Testing a bound from the variance for a well between two plateaus

(a) A particle on the line has H = −d²/dx² + V with V = 12 tanh⁴x + 4 tanh³x (ħ²/2m = 1). E₀ is its lowest energy. Put t = tanh x ∈ (−1, 1), so that t′ = 1 − t² and V = 12t⁴ + 4t³, which tends to 8 on the left and 16 on the right. The state ψ = φ = e^(−x/2) (sech x)^(5/2) has mean energy η and variance σ². Let C = η − σ²/(32/9), which is Temple's formula with the gap above φ in the Rosen–Morse problem whose lowest state is φ. Prove or refute the claim E₀ ≥ C.
(b) A particle on the line has H = −d²/dx² + V with V = 12 tanh⁴x + 9 tanh³x (ħ²/2m = 1). Put t = tanh x ∈ (−1, 1), so that t′ = 1 − t² and V = 12t⁴ + 9t³, which tends to 3 on the left and 21 on the right. The state ψ = φ = e^(−x) sech²x has mean energy η and variance σ². Let C = η − σ², which is Temple's formula with the gap above φ in the Rosen–Morse problem whose lowest state is φ. The rest is as in (a).

Bounds are rounded outwards (lower ones down, upper ones up), energy variances are rounded up, and in the proof C is rounded towards E₀. Percentages come from the rounded numbers as printed.

(a) For ψ = φ = e^(−x/2) (sech x)^(5/2), (H − 9/4)ψ = (12t⁴ + 4t³ − 35t²/4 − 5t/2)φ. Averaging over the normalized φ², (n + 5)⟨tⁿ⁺¹⟩ = n⟨tⁿ⁻¹⟩ − ⟨tⁿ⟩, so ⟨t⟩ = −1/5, ⟨t²⟩ = 1/5, ⟨t³⟩ = −3/35, ⟨t⁴⟩ = 3/35, ⟨t⁵⟩ = −1/21, ⟨t⁶⟩ = 1/21, ⟨t⁷⟩ = −1/33 and ⟨t⁸⟩ = 1/33. Then
  (ψ, (H − 9/4)ψ) = ⟨12t⁴ + 4t³ − 35t²/4 − 5t/2⟩ = 36/35 − 12/35 − 7/4 + 1/2 = −79/140
  ‖(H − 9/4)ψ‖² = ⟨144t⁸ + 96t⁷ − 194t⁶ − 130t⁵ + 905t⁴/16 + 175t³/4 + 25t²/4⟩ = 48/11 − 32/11 − 194/21 + 130/21 + 543/112 − 15/4 + 5/4 = 2791/3696
so η = 9/4 − 79/140 = 59/35 and σ² = 2791/3696 − (79/140)² < 0.437. Exactly, σ² = 35309/80850, so C = 59/35 − (35309/80850)/(32/9) < 1.56289. Temple's inequality would need a proof that the rest of the spectrum lies above 59/35 + 32/9 = 1651/315.

Let E₁ be the bottom of the rest of the spectrum. The Rosen–Morse potential V₀ = 12t² + 2t has levels eₙ = 12 − (3 − n)² − 1/(3 − n)² while 3 − n > 1, and a continuum from 10. Since
  V − V₀ + 10/3 = 12t⁴ + 4t³ − 12t² − 2t + 10/3 = 12(t² + t/6 − 1/2)² + (1/3)(t + 1)(1 − t) ≥ 0
min–max gives E₁ ≥ 31/4 − 10/3 = 53/12 > 13/3. If E₁ ≥ ρ, then (H − E₀)(H − ρ) ≥ 0, so a state of mean energy η₁ < ρ and variance σ₁² gives Temple's bounds η₁ − σ₁²/(ρ − η₁) ≤ E₀ ≤ η₁.

For ψ = (1 + t/4 + 2t²/3)φ with φ = e^(−x/2) sech³x, (H − 2)ψ = (8t⁶ + 17t⁵/3 − 7t⁴ − 13t³/3 + 5t²/6 + 25t/48 − 1/3)φ. Averaging over the normalized φ², (n + 6)⟨tⁿ⁺¹⟩ = n⟨tⁿ⁻¹⟩ − ⟨tⁿ⟩, so ⟨t⟩ = −1/6, ⟨t²⟩ = 1/6, ⟨t³⟩ = −1/16, ⟨t⁴⟩ = 1/16, ⟨t⁵⟩ = −1/32, ⟨t⁶⟩ = 1/32, ⟨t⁷⟩ = −7/384, ⟨t⁸⟩ = 7/384, ⟨t⁹⟩ = −3/256, ⟨t¹⁰⟩ = 3/256, ⟨t¹¹⟩ = −33/4096 and ⟨t¹²⟩ = 33/4096. Then
  ‖ψ‖² = ⟨4t⁴/9 + t³/3 + 67t²/48 + t/2 + 1⟩ = 1/36 − 1/48 + 67/288 − 1/12 + 1 = 37/32
  (ψ, (H − 2)ψ) = ⟨16t⁸/3 + 52t⁷/9 + 19t⁶/4 + 37t⁵/36 − 271t⁴/36 − 34t³/9 + 427t²/576 + 7t/16 − 1/3⟩ = 7/72 − 91/864 + 19/128 − 37/1152 − 271/576 + 17/72 + 427/3456 − 7/96 − 1/3 = −157/384
  ‖(H − 2)ψ‖² = ⟨64t¹² + 272t¹¹/3 − 719t¹⁰/9 − 446t⁹/3 + 119t⁸/9 + 706t⁷/9 + 553t⁶/72 − 439t⁵/24 + 61t⁴/72 + 541t³/144 − 655t²/2304 − 25t/72 + 1/9⟩ = 33/64 − 187/256 − 719/768 + 223/128 + 833/3456 − 2471/1728 + 553/2304 + 439/768 + 61/1152 − 541/2304 − 655/13824 + 25/432 + 1/9 = 2123/13824
so η₁ = 2 + (−157/384)/(37/32) = 731/444 and σ₁² = (2123/13824)/(37/32) − (157/444)² < 0.00779. Thus E₀ ≥ 731/444 − 0.00779/(13/3 − 731/444) > 1.64349. That exceeds C, so the claim is true here.

So 1.64349 ≤ E₀ ≤ 1.64640, a gap of 0.18% of the zero-point energy (1.66). Numerically (uncertified) E₀ ≈ 1.645818. On the same scale the lower bound misses it by 0.14%, and the upper by 0.035%. C ≈ 1.562886 lies below the numerical E₀ by 5.0% of that scale. The next level is near 5.26, against η ≈ 1.69.

(b) For ψ = φ = e^(−x) sech²x, (H − 1)ψ = (12t⁴ + 9t³ − 6t² − 4t)φ. Averaging over the normalized φ², (n + 4)⟨tⁿ⁺¹⟩ = n⟨tⁿ⁻¹⟩ − 2⟨tⁿ⟩, so ⟨t⟩ = −1/2, ⟨t²⟩ = 2/5, ⟨t³⟩ = −3/10, ⟨t⁴⟩ = 9/35, ⟨t⁵⟩ = −3/14, ⟨t⁶⟩ = 4/21, ⟨t⁷⟩ = −1/6 and ⟨t⁸⟩ = 5/33. Then
  (ψ, (H − 1)ψ) = ⟨12t⁴ + 9t³ − 6t² − 4t⟩ = 108/35 − 27/10 − 12/5 + 2 = −1/70
  ‖(H − 1)ψ‖² = ⟨144t⁸ + 216t⁷ − 63t⁶ − 204t⁵ − 36t⁴ + 48t³ + 16t²⟩ = 240/11 − 36 − 12 + 306/7 − 324/35 − 72/5 + 32/5 = 106/385
so η = 1 − 1/70 = 69/70 and σ² = 106/385 − (1/70)² < 0.276. Exactly, σ² = 14829/53900, so C = 69/70 − (14829/53900) = 38301/53900 < 0.711. Temple's inequality would need a proof that the rest of the spectrum lies above 69/70 + 1 = 139/70.

The Rosen–Morse potential V₀ = 35t²/4 + 15t/4 has levels eₙ = 35/4 − (5/2 − n)² − (225/64)/(5/2 − n)² while 5/2 − n > √30/4, and a continuum from 5. Since
  V − V₀ + 39/16 = 12t⁴ + 9t³ − 35t²/4 − 15t/4 + 39/16 = 12(t + 7/8)²(t − 1/2)² + (1/16)(t + 3/2)² ≥ 0
min–max gives E₁ ≥ 79/16 − 39/16 = 5/2.

For ψ = φ = e^(−x) sech²x, (H − 1)ψ = (12t⁴ + 9t³ − 6t² − 4t)φ. Averaging over the normalized φ², (n + 4)⟨tⁿ⁺¹⟩ = n⟨tⁿ⁻¹⟩ − 2⟨tⁿ⟩, so ⟨t⟩ = −1/2, ⟨t²⟩ = 2/5, ⟨t³⟩ = −3/10, ⟨t⁴⟩ = 9/35, ⟨t⁵⟩ = −3/14, ⟨t⁶⟩ = 4/21, ⟨t⁷⟩ = −1/6 and ⟨t⁸⟩ = 5/33. Then
  (ψ, (H − 1)ψ) = ⟨12t⁴ + 9t³ − 6t² − 4t⟩ = 108/35 − 27/10 − 12/5 + 2 = −1/70
  ‖(H − 1)ψ‖² = ⟨144t⁸ + 216t⁷ − 63t⁶ − 204t⁵ − 36t⁴ + 48t³ + 16t²⟩ = 240/11 − 36 − 12 + 306/7 − 324/35 − 72/5 + 32/5 = 106/385
so η₁ = 1 − 1/70 = 69/70 and σ₁² = 106/385 − (1/70)² < 0.276. Thus E₀ ≥ 69/70 − 0.276/(5/2 − 69/70) = 7452/9275 > 0.803. That exceeds C, so the claim is true here.

So 0.803 ≤ E₀ ≤ 0.986, a gap of 14% of the zero-point energy (1.35). Numerically (uncertified) E₀ ≈ 0.9494. On the same scale the lower bound misses it by 11%, and the upper by 2.7%. C ≈ 0.7106 lies below the numerical E₀ by 18% of that scale.